Density-matrix bounds for ClCF as F–C–Cl bends, (6e, 6o)

The model geometry is Cs, with these bond lengths in Å: C–F 1.29; C–Cl 1.74. Angle: Cl–C–F 107°. From there the angle F–C–Cl is set to θ = 90°, 105°, 120°, 135°, 150°, 165° and 180°. At each point H is the Coulomb Hamiltonian of 6 electrons in the 6 natural orbitals of a ¹A′ CASSCF/cc-pVDZ solution, with 13 inner orbitals (11 a′, 2 a″) kept full. This finite model is defined by its integrals in double precision, and its lower bounds say nothing about the continuum.

Orbitals at 105° (Cs labels; main atomic weights; outer means beyond the valence shells):
1 (a″): F 2pπ
2 (a′): σ(C–F); F 2p 67%, C 2p 27%
3 (a′): σ(C–Cl); Cl 3p 60%, C 2p 34%
4 (a′): σ*(C–F, C–Cl); C 2p 34%, Cl 3p 22%, C 2s 19%
5 (a″): partly outer
6 (a′): σ*(C–F, C–Cl); C 2p 53%, Cl 3p 13%, non-valence 16%

E(θ) is H's lowest singlet eigenvalue, in millihartree (mEh) from −596.711 hartree. The correlation energy will mean its depth below the restricted Hartree–Fock solution of H that is reached from Φ, the closed-shell determinant of these orbitals with most weight in that state. How do the lower bounds hold up along this path, and do MP2 or coupled cluster fall below them?

Energy bounds are rounded outwards (lower ones down, upper ones up), and MP2, CCSD and CCSD(T) energies towards E. The bounds' gaps, and the percentages that follow, come from the printed numbers.

⟨H⟩ is linear in the one- and two-electron density matrices (the moments), so its minimum under conditions that every state obeys is a lower bound, here certified in interval arithmetic. The minimizing moments are called the optimum. With annihilators a, occupations n = a†a and their total N, ⟨B†B⟩ ≥ 0 for any linear combination B of monomials aa (D), a†a† (Q) or a†a (G). For aaa (T1) or a†aa (T2), the three-electron terms cancel in ⟨B†B + BB†⟩ ≥ 0. The moments are spin-invariant, and obey the sum rules ⟨X(N − 6)⟩ = ⟨XS_z⟩ = 0 for X = 1 or a†a.

Full CI gives the trial state Ψ (¹A′), which is numerically exact, so the gaps below are the lower bounds' own slack.
θ | natural occupations | weight of Φ | correlation energy | E ≤
90° | 1.98 1.98 1.97 0.03 0.02 0.02 | 0.96 | 81.1 | −56.450
105° | 1.98 1.98 1.97 0.03 0.02 0.02 | 0.96 | 80.6 | −80.636
120° | 1.98 1.98 1.97 0.03 0.02 0.02 | 0.96 | 81.4 | −69.756
135° | 1.98 1.98 1.97 0.04 0.02 0.02 | 0.96 | 83.7 | −37.437
150° | 1.98 1.97 1.96 0.05 0.02 0.02 | 0.95 | 87.6 | 10.261
165° | 1.98 1.97 1.93 0.07 0.02 0.02 | 0.94 | 93.5 | 67.601
180° | 1.98 1.98 1.65 0.36 0.02 0.02 | 0.81 | 98.0 | 104.734

Lower bounds, with each gap as a share of the correlation energy:
θ | DQ | DQG | DQG+T1 | DQG+T1+T2
90° | −271 (265%) | −58.90 (3.0%) | −57.462 (1.2%) | −56.668 (0.27%)
105° | −289 (259%) | −82.98 (2.9%) | −81.611 (1.2%) | −80.849 (0.26%)
120° | −275 (252%) | −72.10 (2.9%) | −70.734 (1.2%) | −69.968 (0.26%)
135° | −243 (246%) | −39.90 (2.9%) | −38.457 (1.2%) | −37.653 (0.26%)
150° | −197 (237%) | 7.54 (3.1%) | 9.157 (1.3%) | 10.036 (0.26%)
165° | −142 (224%) | 64.36 (3.5%) | 66.361 (1.3%) | 67.364 (0.25%)
180° | −67.8 (176%) | 101.26 (3.5%) | 103.374 (1.4%) | 104.499 (0.24%)
mean seconds | 0.03 | 0.06 | 0.1 | 0.5

Next is the DQG optimum, uncertified. An eigenvalue is the least value of a condition's mean square over B with coefficients of norm 1 (– if above −10⁻⁵).
θ | DQG gap | largest difference from Ψ's occupations | T1 eigenvalue | T2 eigenvalue | gap closed by T1
90° | 2.45 | 0.0024 | −0.0029 | −0.0041 | 59%
105° | 2.344 | 0.0020 | −0.0029 | −0.0040 | 58%
120° | 2.344 | 0.0019 | −0.0028 | −0.0042 | 58%
135° | 2.463 | 0.0020 | −0.0029 | −0.0045 | 59%
150° | 2.721 | 0.0027 | −0.0032 | −0.0052 | 59%
165° | 3.241 | 0.0038 | −0.0036 | −0.0058 | 62%
180° | 3.474 | 0.022 | −0.0038 | −0.0061 | 61%

At 105°, Ψ has the leading weights |222000⟩ 0.964, |022020⟩ 0.0059, |220200⟩ 0.0048 (digits are occupations of that point's natural orbitals, in order). The DQG optimum violates T2, for example on orbitals 1 [F 2pπ], 4 [σ*(C–F, C–Cl)] and 5 [partly outer]. For B = a†₄↑a₅↑a₁↑ (braces are anticommutators), {B†, B} = n₁↑(1−n₄↑)n₅↑ + (1−n₁↑)n₄↑(1−n₅↑) = n₄↑ − n₁↑n₄↑ + n₁↑n₅↑ − n₄↑n₅↑ has the mean 0.0004 in Ψ, but −0.0014 in that optimum. Alone, this inequality gives E ≥ −82.87, closing 4.7% of the gap.

That optimum also violates T1, for example on orbitals 1 [F 2pπ], 3 [σ(C–Cl)] and 5 [partly outer]. For B = a₅↑a₃↑a₁↑, {B†, B} = n₁↑n₃↑n₅↑ + (1−n₁↑)(1−n₃↑)(1−n₅↑) = 1 − n₁↑ − n₃↑ − n₅↑ + n₁↑n₃↑ + n₁↑n₅↑ + n₃↑n₅↑ has the mean 0.0002 in Ψ, but −0.0009 in that optimum. Alone, this inequality gives E ≥ −82.94, closing 1.7% of the gap.

At 180°, where the DQG gap is largest in mEh, Ψ has the leading weights |222000⟩ 0.805, |220200⟩ 0.170, |202020⟩ 0.0049. The DQG optimum violates T2, for example on orbitals 2 [F 2pπ], 5 [partly outer] and 6 [σ*(C–F, C–Cl)]. For B = a†₆↑a₅↑a₂↑, {B†, B} = n₂↑n₅↑(1−n₆↑) + (1−n₂↑)(1−n₅↑)n₆↑ = n₆↑ + n₂↑n₅↑ − n₂↑n₆↑ − n₅↑n₆↑ has the mean 0.0006 in Ψ, but −0.0011 in that optimum. Alone, this inequality gives E ≥ 101.41, closing 4.3% of the gap.

That optimum also violates T1, for example on orbitals 2 [F 2pπ], 3 [π*(C–F, C–Cl)] and 5 [partly outer]. For B = a₅↑a₃↓a₂↑, {B†, B} = n₂↑n₃↓n₅↑ + (1−n₂↑)(1−n₃↓)(1−n₅↑) = 1 − n₂↑ − n₃↓ − n₅↑ + n₂↑n₃↓ + n₂↑n₅↑ + n₃↓n₅↑ has the mean 0.0003 in Ψ, but −0.0010 in that optimum. Alone, this inequality gives E ≥ 101.35, closing 2.6% of the gap.

MP2, CCSD (iterated from the CISD amplitudes) and CCSD(T) are floating-point values for the same H, on the restricted Hartree–Fock solution that Φ relaxes to.
θ | HOMO–LUMO gap (hartree) | MP2 | CCSD | CCSD(T)
90° | 0.99 | −42.4 | −55.78 | −56.286
105° | 1.01 | −66.6 | −79.99 | −80.472
120° | 0.98 | −55.2 | −69.11 | −69.587
135° | 0.92 | −21.8 | −36.76 | −37.256
150° | 0.83 | 27.8 | 11.00 | 10.460
165° | 0.71 | 88.7 | 68.46 | 67.84
180° | 0.40 | 140.7 | 108.3 | 105.71
All the values shown lie above the upper bounds, and so above E.

One point's lower bound and another's upper bound enclose E(180°) − E(105°), which the trial energies put at 185.37.
conditions | at least | at most | width over that
DQG | 101.26 − (−80.636) = 181.896 | 104.734 − (−82.98) = 187.714 | 3.1%
DQG+T1 | 103.374 − (−80.636) = 184.01 | 104.734 − (−81.611) = 186.345 | 1.3%
DQG+T1+T2 | 104.499 − (−80.636) = 185.135 | 104.734 − (−80.849) = 185.583 | 0.24%
DQG proves that 105° is the lowest of these points in this orbital space, whereas DQ cannot rule out 90°, 120°, 135°, 150° or 165°.